The head of the 1 ← 0 band of ¹³³Cs³¹P

For the ³Σ⁻ state of ¹³³Cs³¹P, with electron spin ignored, let ρ = r/(3.322 Å) > 0 be the scaled bond length and z = 1 − 1/ρ. At rotational quantum number J, in cm⁻¹,

H_J = 0.06081(−d²/dρ² + J(J + 1)/ρ²) + V, V = 108300z² − 129000z³ − 68000z⁴ − 246000z⁵ + 5500000z⁶.

The constant B = 0.06081 belongs to the reduced mass 25.12 u. V was fitted to CCSD(T)/def2-TZVPP energies from 3.00 to 3.83 Å (rms error 0.6 cm⁻¹ about its unrounded minimum) and made to keep a single well outside that range; the rounded numbers define H_J.

Its eigenvalues are E(v, J), v = 0, 1, …. The R branch has lines R(J) = E(1, J + 1) − E(0, J). Find a J at which they stop rising and turn back, and prove it. All claims are about this model, not about experiment.

Bounds, including derived ones, are rounded outwards (lower ones down, upper ones up). Widths come from the rounded bounds, not all of which are printed.

An uncertified grid solution has rotational constants B₀ = 0.0606597 and B₁ = 0.0603585. With m = J + 1 the lines are then near 161.09 + 0.1210182m − 0.0003012m², highest at J ≈ 199.9. The centrifugal term −4Dm³, with D = 0.06081²/108300 = 3.41×10⁻⁸, moves this to 178.1, and the grid's own lines peak at J = 175. A proof needs opposite signs for

R(175) − R(174) = E(1, 176) − E(1, 175) − E(0, 175) + E(0, 174),
R(176) − R(175) = E(1, 177) − E(1, 176) − E(0, 176) + E(0, 175).

Upper bounds alone decide neither. Sharp lower bounds up to v = 1 need a rough one on v = 2. Sturm's theorem gives V ≥ 84000(z + 0.003)² − 4 on z < 1. This Kratzer potential has the exact levels 84000·1.003²·(1 − g/n²) − 4, with g = 84000/0.06081 = 1381351.75 and n = v + ½ + √(g + (J + ½)²). Hence E(2, 174) ≥ 2165.4 (n = 1190.692746), E(2, 175) ≥ 2185.8 (n = 1190.840019), E(2, 176) ≥ 2206.2 (n = 1190.988116) and E(2, 177) ≥ 2226.8 (n = 1191.137035).

At J = 176, the 2 functions ρ^(1296.8 + k) exp(−1270ρ), k = 0, 1, have Ritz values θ = 1937.379, 2089.037, rounded up. The residuals (H − θᵢ)φᵢ of the Ritz vectors have the Gram matrix

G ≈ [5.564, −2.056; −2.056, 21.56].

The distances to 2206.2 are d = 268.8, 117.2. Lehmann's lower bounds are the eigenvalues of the matrix form of Temple's formula,

θᵢδᵢⱼ − Gᵢⱼ/√(dᵢdⱼ) ≈ [1937.358, 0.012; 0.012, 2088.853],

namely E(0, 176) ≥ 1937.358 and E(1, 176) ≥ 2088.852.

The table's first two rows take their upper bounds from ρ^1296.8 to ρ^1297.8, times exp(−1270ρ), and each later row adds one power at either end. Widths of enclosures are relative to 2B = 0.12162, the spacing of lines near the band's origin. Bounds that are not printed are kept to 7 decimals. Lehmann's times leave out optimizing the Kratzer potential and the exponents.

lower bounds | width of E(0, 176) | width of E(1, 176) | R(175) − R(174) | R(176) − R(175) | time
Kratzer | 6720% | 17400% | [−30, 30] | [−30, 30] | 200 ms
Lehmann, 2 functions | 17% | 152% | [−0.22, 0.21] | [−0.21, 0.22] | 20 ms
Lehmann, 4 functions | 0.11% | 147% | [−0.18, 0.19] | [−0.18, 0.18] | 30 ms
Lehmann, 6 functions | 0.0068% | 0.11% | [0.00054, 0.00084] | [−0.00024, 0.00005] | 30 ms
Lehmann, 8 functions | 8.2×10⁻⁵% | 0.0015% | [0.0006824, 0.0006858] | [−0.0000992, −0.0000949] | 30 ms
Lehmann, 10 functions | 8.2×10⁻⁵% | 8.2×10⁻⁵% | [0.0006841, 0.0006845] | [−0.0000971, −0.0000966] | 40 ms

Both signs are first decided with 8 functions. The last row gives

J | E(0, J) | E(1, J + 1) | R(J)
174 | [1896.2709352, 1896.2709353] | [2068.4954609, 2068.4954610] | [172.2245256, 172.2245258]
175 | [1916.7645661, 1916.7645662] | [2088.9897761, 2088.9897762] | [172.2252099, 172.2252101]
176 | [1937.3667478, 1937.3667479] | [2109.5918609, 2109.5918611] | [172.2251130, 172.2251133]

So the R branch of ¹³³Cs³¹P turns back at J = 175, about 11.1 cm⁻¹ above the band's origin. The rigid estimate 199.9 is 25 lines too late, and the corrected one, 178.1, is 3 lines too late.

Gaps and ratios use the printed bounds unless stated. Intermediate decimals and uncertified values are each rounded from full precision.